The anatomy of a DQG certificate for triplet CuP at 3.6 Å, (10e, 7o)

The bond is stretched from 2.12 to 3.6 Å. H is the Coulomb Hamiltonian of 10 electrons in the 7 natural orbitals of a ³A₂ CASSCF/cc-pVDZ solution, with 17 inner orbitals (10 a₁, 1 a₂, 3 b₁, 3 b₂) kept full. This finite model is defined by its integrals in double precision, and its lower bounds say nothing about the continuum.

Orbitals (C2v labels; main atomic weights):
1 (b₁), 2 (b₂): Cu 3dπ
3 (a₁): P 3sσ
4 (a₁): σ; P 3p 59%, Cu 4s 41%
5 (b₁), 6 (b₂): P 3pπ
7 (a₁): σ*; Cu 4s 58%, P 3p 42%

The determinant Φ with occupations |2222110⟩ and unpaired spins up lies at −1979.6066 hartree. E is H's lowest triplet eigenvalue, in millihartree (mEh) from there, and −E will be called the correlation energy. Which spin and symmetry blocks of the D, Q and G conditions carry the lower bound, and which squares hold its slack?

Energy bounds are rounded outwards (lower ones down, upper ones up). The gaps and percentages that follow come from the printed numbers, except the channels' shares in Φ and Ψ, which are rounded to add up to 100%.

⟨H⟩ is linear in the one- and two-electron density matrices (the moments), so its minimum under conditions that every state obeys is a lower bound, here certified in interval arithmetic. The minimizing moments are called the optimum. With annihilators a, occupations n = a†a and their total N, ⟨B†B⟩ ≥ 0 for any linear combination B of monomials aa (D), a†a† (Q) or a†a (G). For aaa (T1) or a†aa (T2), the three-electron terms cancel in ⟨B†B + BB†⟩ ≥ 0. T2′ is ⟨B†B + CC†⟩ ≥ 0, where C is of type a†aa and B adds single annihilators to it. The moments are averaged over the triplet (Φ's and Ψ's below, too), and obey the sum rules ⟨S²⟩ = 2 and ⟨X(N − 10)⟩ = 0 for X = 1 or a†a. So the 10 electrons form 14 singlet and 31 triplet pairs, and the 4 holes 2 and 4. The singlet operators are P(p,q) = (a_p↑a_q↓ + a_q↑a_p↓)/√2, P(p,p) = a_p↑a_p↓ and C(p,q) = (a†_p↑a_q↑ + a†_p↓a_q↓)/√2, and the triplets are represented by R(p,q) = a_p↑a_q↑ and M(p,q) = a†_p↑a_q↓. Each condition thus splits into a singlet and a triplet channel, which are matrices with a row for each operator.

Full CI (56 ³A₂ functions) gives a state Ψ with the leading weights |2222110⟩ 0.604, |2221111⟩ 0.221, |2220112⟩ 0.175 and occupations 2.000, 2.000, 2.000, 1.429, 1.000, 1.000, 0.572. Ψ proves E ≤ −68.5423 and is numerically exact, so a lower bound's gap to that is its own slack. DQG gives E ≥ −71.18 in 0.3 s, a gap of 2.6377 mEh, or 3.8% of the correlation energy.

The multipliers found write H − L = Σ w B†B, with L the bound and w ≥ 0 in mEh, up to the sum rules and the spin average. So in Φ the squares add up to −L = 71.18 mEh. These are the largest, with the leading terms of each normalized B (all such details are uncertified).
block | terms of B that annihilate Φ | its other terms | w | ⟨B†B⟩ in Φ | product
G singlet A₁ | 0.62 C(4,7) − 0.37 C(3,4) − 0.24 C(7,7) + … | 0.36 C(7,4) + 0.34 C(5,5) + 0.34 C(6,6) − 0.23 C(4,4) − 0.08 C(3,3) + … | 262 | 0.13 | 34.1
D singlet A₁ | 0.66 P(7,7) − 0.63 P(4,7) + 0.11 P(5,5) + … | 0.38 P(4,4) + … | 66.1 | 0.14 | 9.25
Q singlet A₁ | 0.81 P†(3,3) − 0.36 P†(3,4) + 0.26 P†(5,5) + … | 0.12 P†(7,7) | 407 | 0.015 | 6.11
G triplet A₁ | 0.70 M(3,4) − 0.61 M(3,7) − 0.29 M(3,3) + … | 0.08 M(7,4) + 0.02 M(5,5) + 0.02 M(6,6) + … | 482 | 0.0076 | 3.66
That is 75% of the sum.

In Ψ they add up to the gap, and the bound would be exact if every B annihilated Ψ. These are the largest there.
block | terms of B that annihilate Φ | its other terms | w | ⟨B†B⟩ in Ψ | product
G triplet A₁ | 0.70 M(3,4) − 0.61 M(3,7) − 0.29 M(3,3) + … | 0.08 M(7,4) + 0.02 M(5,5) + 0.02 M(6,6) + … | 482 | 0.0020 | 0.964
G triplet A₁ | 0.67 M(3,3) + 0.46 M(1,5) + 0.46 M(2,6) + … | −0.12 M(7,4) − 0.02 M(5,5) − 0.02 M(6,6) | 146 | 0.0039 | 0.569
Q singlet B₁ | 0.79 P†(4,5) + 0.31 P†(1,4) + 0.22 P†(1,7) + … | 0.47 P†(5,7) | 28.9 | 0.0060 | 0.173
Q singlet B₂ | 0.79 P†(4,6) + 0.31 P†(2,4) + 0.22 P†(2,7) + … | 0.47 P†(6,7) | 28.9 | 0.0060 | 0.173
That is 71% of the sum.

Each channel's share of those two sums, over all its squares before rounding, and the bound without it:
channel | rows | in Φ | in Ψ | E ≥ without it | factor on the gap
D singlet | 28 | 13% | 2% | −71.55 | ×1.14
D triplet | 21 | < 1% | < 1% | −71.18 | ×1.00
Q singlet | 28 | 22% | 16% | −108.9 | ×15.3
Q triplet | 21 | < 1% | 2% | −71.26 | ×1.03
G singlet | 49 | 56% | 17% | −71.86 | ×1.26
G triplet | 49 | 9% | 63% | −71.72 | ×1.20

Without the Q singlet, the optimum violates Q, for example on orbitals 3 [P 3sσ] and 5 [P 3pπ]. Take B₁ = a†₃↑a†₃↓ and B₂ = a†₅↑a†₅↓.
rounded mean of | Ψ | optimum
B₁†B₁ = (1−n₃↑)(1−n₃↓) = 1 − n₃↑ − n₃↓ + n₃↑n₃↓ | 0.000 | 0.034
B₂†B₂ = (1−n₅↑)(1−n₅↓) = 1 − n₅↑ − n₅↓ + n₅↑n₅↓ | 0.000 | −0.012
B₁†B₂ = a₃↓a₃↑a†₅↑a†₅↓ = a†₅↑a†₅↓a₃↓a₃↑ | 0.000 | −0.124
The last column's −0.012 for B₂ is already impossible, and the cross term makes it worse. For B = B₁ + B₂, ⟨B†B⟩ = 0.034 − 0.012 − 2×0.124 = −0.226, against 0.000 in Ψ.

Without the G singlet, the optimum violates G, for example on orbitals 1 [Cu 3dπ], 4 [σ], 5 [P 3pπ] and 7 [σ*]. Take B₁ = a†₇↓a₄↓, B₂ = a†₄↑a₇↑ and B₃ = a†₁↑a₅↑.
rounded mean of | Ψ | optimum
B₁†B₁ = n₄↓(1−n₇↓) = n₄↓ − n₄↓n₇↓ | 0.64050 | 0.74375
B₂†B₂ = (1−n₄↑)n₇↑ = n₇↑ − n₄↑n₇↑ | 0.21178 | 0.25478
B₃†B₃ = (1−n₁↑)n₅↑ = n₅↑ − n₁↑n₅↑ | 0.00000 | 0.00022
B₁†B₂ = a†₄↓a₇↓a†₄↑a₇↑ = a†₄↑a†₄↓a₇↓a₇↑ | −0.32488 | −0.40928
B₁†B₃ = a†₄↓a₇↓a†₁↑a₅↑ = a†₁↑a†₄↓a₇↓a₅↑ | 0.00048 | 0.00450
B₂†B₃ = a†₇↑a₄↑a†₁↑a₅↑ = −a†₁↑a†₇↑a₅↑a₄↑ | −0.00023 | 0.00122
For B = B₁ + 2B₂ − 18B₃, the last column gives ⟨B†B⟩ = 0.74375 + 4×0.25478 + 324×0.00022 − 4×0.40928 − 36×0.00450 − 72×0.00122 = −0.05281, against 0.18738 in Ψ.

Without the G triplet, the optimum violates G, for example on orbitals 4 [σ], 5 [P 3pπ] and 7 [σ*]. Take B₁ = a†₇↑a₄↓, B₂ = a†₅↑a₅↓ and B₃ = a†₄↑a₇↓.
rounded mean of | Ψ | optimum
B₁†B₁ = n₄↓(1−n₇↑) = n₄↓ − n₄↓n₇↑ | 0.677 | 0.752
B₂†B₂ = (1−n₅↑)n₅↓ = n₅↓ − n₅↑n₅↓ | 0.500 | 0.500
B₃†B₃ = (1−n₄↑)n₇↓ = n₇↓ − n₄↑n₇↓ | 0.249 | 0.247
B₁†B₂ = a†₄↓a₇↑a†₅↑a₅↓ = −a†₄↓a†₅↑a₇↑a₅↓ | 0.187 | 0.144
B₁†B₃ = a†₄↓a₇↑a†₄↑a₇↓ = −a†₄↑a†₄↓a₇↓a₇↑ | 0.325 | 0.431
B₂†B₃ = a†₅↓a₅↑a†₄↑a₇↓ = −a†₄↑a†₅↓a₇↓a₅↑ | 0.187 | 0.144
For B = 3B₁ + B₂ − 6B₃, the last column gives ⟨B†B⟩ = 9×0.752 + 0.500 + 36×0.247 + 6×0.144 − 36×0.431 − 12×0.144 = −0.220, against 2.735 in Ψ.

Without the D singlet, the optimum violates D, for example on orbitals 4 [σ] and 7 [σ*]. Take B₁ = a₄↓a₄↑ and B₂ = a₇↓a₇↑.
rounded mean of | Ψ | optimum
B₁†B₁ = n₄↑n₄↓ | 0.604 | 0.725
B₂†B₂ = n₇↑n₇↓ | 0.175 | 0.199
B₁†B₂ = a†₄↑a†₄↓a₇↓a₇↑ | −0.325 | −0.402
In the last column the cross term's size exceeds the Cauchy–Schwarz limit √(0.725×0.199) = 0.380. For B = B₁ + 2B₂, ⟨B†B⟩ = 0.725 + 4×0.199 − 4×0.402 = −0.087, against 0.004 in Ψ.

Without the Q triplet, the optimum violates Q, for example on orbitals 3 [P 3sσ] and 4 [σ]. For B = a†₃↑a†₄↑, B†B = (1−n₃↑)(1−n₄↑) = 1 − n₃↑ − n₄↑ + n₃↑n₄↑ has the mean 0.00002 in Ψ, but −0.00012 in that optimum.

Dropping a single symmetry block of G gives these lower bounds, and factors on the gap.
symmetry | rows | singlet | triplet
A₁ | 17 | −71.42 (×1.09) | −71.72 (×1.20)
A₂ | 8 | −71.19 (×1.00) | −71.18 (×1.00)
B₁ | 12 | −71.19 (×1.00) | −71.18 (×1.00)
B₂ | 12 | −71.19 (×1.00) | −71.18 (×1.00)

Adding three-index channels to DQG, one at a time:
added | rows | E ≥ | gap closed | seconds
T1 doublet | 112 | −68.6827 | 95% | 0.3
T1 quartet | 35 | −71.18 | 0% | 0.2
T2′ doublet | 350 | −68.5548 | 99.5% | 1.1
T2′ quartet | 147 | −70.052 | 43% | 0.4
all four | 644 | −68.5468 | 99.8% | 1.7